Sturmian bounds for H₈⁷⁺ as a piece of the triangular lattice

Nuclei 1–8, each of charge 1, are fixed in the xy plane at (0,1), (0,3), (1,2), (2,1), (2,3), (3,0), (3,2) and (3,4), with x in units of 0.6 and y in units of 0.6√3. An electron in ℝ³, at distances r₁, …, r₈ from them, has H = −½Δ − 1/r₁ − … − 1/r₈ in atomic units. We enclose its ground energy E.

Bounds are rounded outwards (lower ones down, upper ones up), and the ratios Mv/v up for E's lower bound and down for its upper one. Gaps and percentages of −E come from the printed bounds.

The point group C₂v makes the sites within {1,2}, {4,5} and {6,8} equivalent. The table gives the distances Rᵢⱼ, the potential of the other charges Zⱼ, and ⟨H⟩ (rounded up) in each nucleus's own 1s orbital. Distances, overlaps and matrices are shown rounded, but used unrounded.
site | to 1 | to 2 | to 3 | to 4 | to 5 | to 6 | to 7 | to 8 | Σ Zⱼ/Rᵢⱼ | 1s energy
1 | 0 | 2.08 | 1.2 | 1.2 | 2.4 | 2.08 | 2.08 | 3.6 | 3.80 | −3.88
3 | 1.2 | 1.2 | 0 | 1.2 | 1.2 | 2.4 | 1.2 | 2.4 | 5.00 | −4.64
4 | 1.2 | 2.4 | 1.2 | 0 | 2.08 | 1.2 | 1.2 | 3.17 | 4.55 | −4.34
6 | 2.08 | 3.6 | 2.4 | 1.2 | 3.17 | 0 | 2.08 | 4.16 | 3.05 | −3.31
7 | 2.08 | 2.08 | 1.2 | 1.2 | 1.2 | 2.08 | 0 | 2.08 | 4.42 | −4.33
Site 3 gives E ≤ −4.64, and merging all 8 units of charge gives E ≥ −32.

In the inner product of −½Δ + k²/2, k/rᵢ = Σₙ Pᵢₙ/n, where Pᵢₙ projects on the n² Sturmians of shell n about site i (hydrogen orbitals, all with exponent k). So H ≥ −k²/2 exactly when K = Σ ZᵢPᵢₙ/n is at most k (Birman–Schwinger). Past shell N, replacing 1/n by 1/(N+1) raises K and gives a lower bound on E, while replacing it by 0 gives an upper bound. As Σₙ Pᵢₙ = 1, either leaves a finite matrix.

For N = 1, K ≤ 4 + ½Σ ZᵢPᵢ₁, and that sum's nonzero eigenvalues are those of Mᵢⱼ = S(Rᵢⱼ)Zⱼ, with the overlap S(R) = (1+kR)e^(−kR). For a positive v, the top one lies between the least and greatest (Mv)ᵢ/vᵢ (Collatz–Wielandt). At k = 4.6, S(1.2) = 0.026, S(2.08) = 0.00074 and the rest are under 0.0005. Here are M, with its columns summed over equivalent sites, and a v:
M | 1,2 | 3 | 4,5 | 6,8 | 7 | v | Mv/v
1 | 1.001 | 0.026 | 0.026 | 0.001 | 0.001 | 1 | 1.055
3 | 0.052 | 1 | 0.052 | <0.001 | 0.026 | 1 | 1.131
4 | 0.026 | 0.026 | 1.001 | 0.026 | 0.026 | 1 | 1.106
6 | 0.001 | <0.001 | 0.026 | 1.000 | 0.001 | 1 | 1.028
7 | 0.001 | 0.026 | 0.052 | 0.001 | 1 | 1 | 1.082
So K ≤ 4 + 1.131/2 ≤ 4.6, and E ≥ −10.58.
For the upper bound, K ≥ Σ ZᵢPᵢ₁. At k = 2.05, S(1.2) = 0.296, S(2.08) = 0.074, S(2.4) = 0.043, S(3.17) = 0.011, S(3.6) = 0.0052 and S(4.16) = 0.0019. Here are M, with its columns summed over equivalent sites, and a v:
M | 1,2 | 3 | 4,5 | 6,8 | 7 | v | Mv/v
1 | 1.074 | 0.296 | 0.339 | 0.079 | 0.074 | 3 | 2.144
3 | 0.591 | 1 | 0.591 | 0.086 | 0.296 | 5 | 2.081
4 | 0.339 | 0.296 | 1.074 | 0.307 | 0.296 | 4 | 2.070
6 | 0.079 | 0.043 | 0.307 | 1.002 | 0.074 | 1 | 2.980
7 | 0.148 | 0.296 | 0.591 | 0.148 | 1 | 4 | 2.109
So K reaches 2.070 ≥ 2.05, and E ≤ −2.10125.

More shells, with k tuned, give these bounds in interval arithmetic. Only functions invariant under C₂v are needed, as the ground state is positive.
N | functions | tail 8/(N+1) | lower | upper | gap/(−E) | time
1 | 5 | 4 | −10.4 | −2.1 | 154% | 40 ms
2 | 18 | 8/3 | −6.51 | −3.43 | 57% | 30 ms
3 | 44 | 2 | −5.70 | −4.37 | 25% | 30 ms
4 | 86 | 8/5 | −5.50 | −4.92 | 11% | 40 ms
6 | 236 | 8/7 | −5.415 | −5.328 | 1.6% | 0.1 s
8 | 500 | 8/9 | −5.404 | −5.380 | 0.45% | 0.3 s
12 | 1498 | 8/13 | −5.3986 | −5.3924 | 0.11% | 2.5 s
13 | 1869 | 4/7 | −5.3982 | −5.3932 | 0.093% | 3.7 s
From N = 8 to 13 the gap falls like N^−3.2. The upper bound passes site 3's −4.64 by N = 4. An uncertified Ritz calculation in 380 Gaussians gives −5.3963.

A cut only misprices the weight beyond it. Here, uncertified, are the N = 13 trial state's weights ⟨Pᵢₙ⟩ in percent, the Gaussians' ⟨1/rᵢ⟩ = −∂E/∂Zᵢ, and the same derivative of the N = 2 lower bound.
site | n=1 | 2 | 3 | 4 | 5 | 6 | 7 | n>7 | ⟨1/rᵢ⟩ | at N=2
1 | 5.8 | 19.5 | 33.9 | 26.6 | 9.8 | 2.4 | 0.7 | 1.3 | 0.725 | 1.14
3 | 39.1 | 40.1 | 17.3 | 2.3 | 0.6 | 0.1 | 0.1 | 0.4 | 1.32 | 1.75
4 | 16.2 | 29.9 | 31.4 | 15.9 | 4.3 | 1.1 | 0.4 | 0.8 | 0.941 | 1.37
6 | 0.5 | 3.6 | 13.3 | 26.0 | 27.7 | 17.0 | 6.6 | 5.3 | 0.465 | 0.964
7 | 19.1 | 36.5 | 32.0 | 10.0 | 1.2 | 0.4 | 0.2 | 0.6 | 1.02 | 1.40
So ⟨−½Δ⟩ ≈ −5.396 + 2×0.725 + 1.32 + 2×0.941 + 2×0.465 + 1.02 ≈ 1.2. Cutting only some sites from 8 shells to 2 drops the lower bound from −5.404 to −5.912 for {6,8} (9.4% of −E), −5.612 for {1,2} (3.9%), −5.512 for {4,5} (2.0%), −5.433 for {7} (0.54%) and −5.414 for {3} (0.19%).

Changing the charge of {1,2}, at N = 8:
charge | E
0.25 | [−4.389, −4.371]
0.5 | [−4.712, −4.693]
0.75 | [−5.050, −5.029]
1 | [−5.404, −5.380]
1.25 | [−5.778, −5.750]
1.5 | [−6.179, −6.142]
E is concave in it, with slope −2⟨1/r₁⟩. So the chords from 1 to 0.5 and 1.25 prove 0.66 ≤ ⟨1/r₁⟩ ≤ 0.796.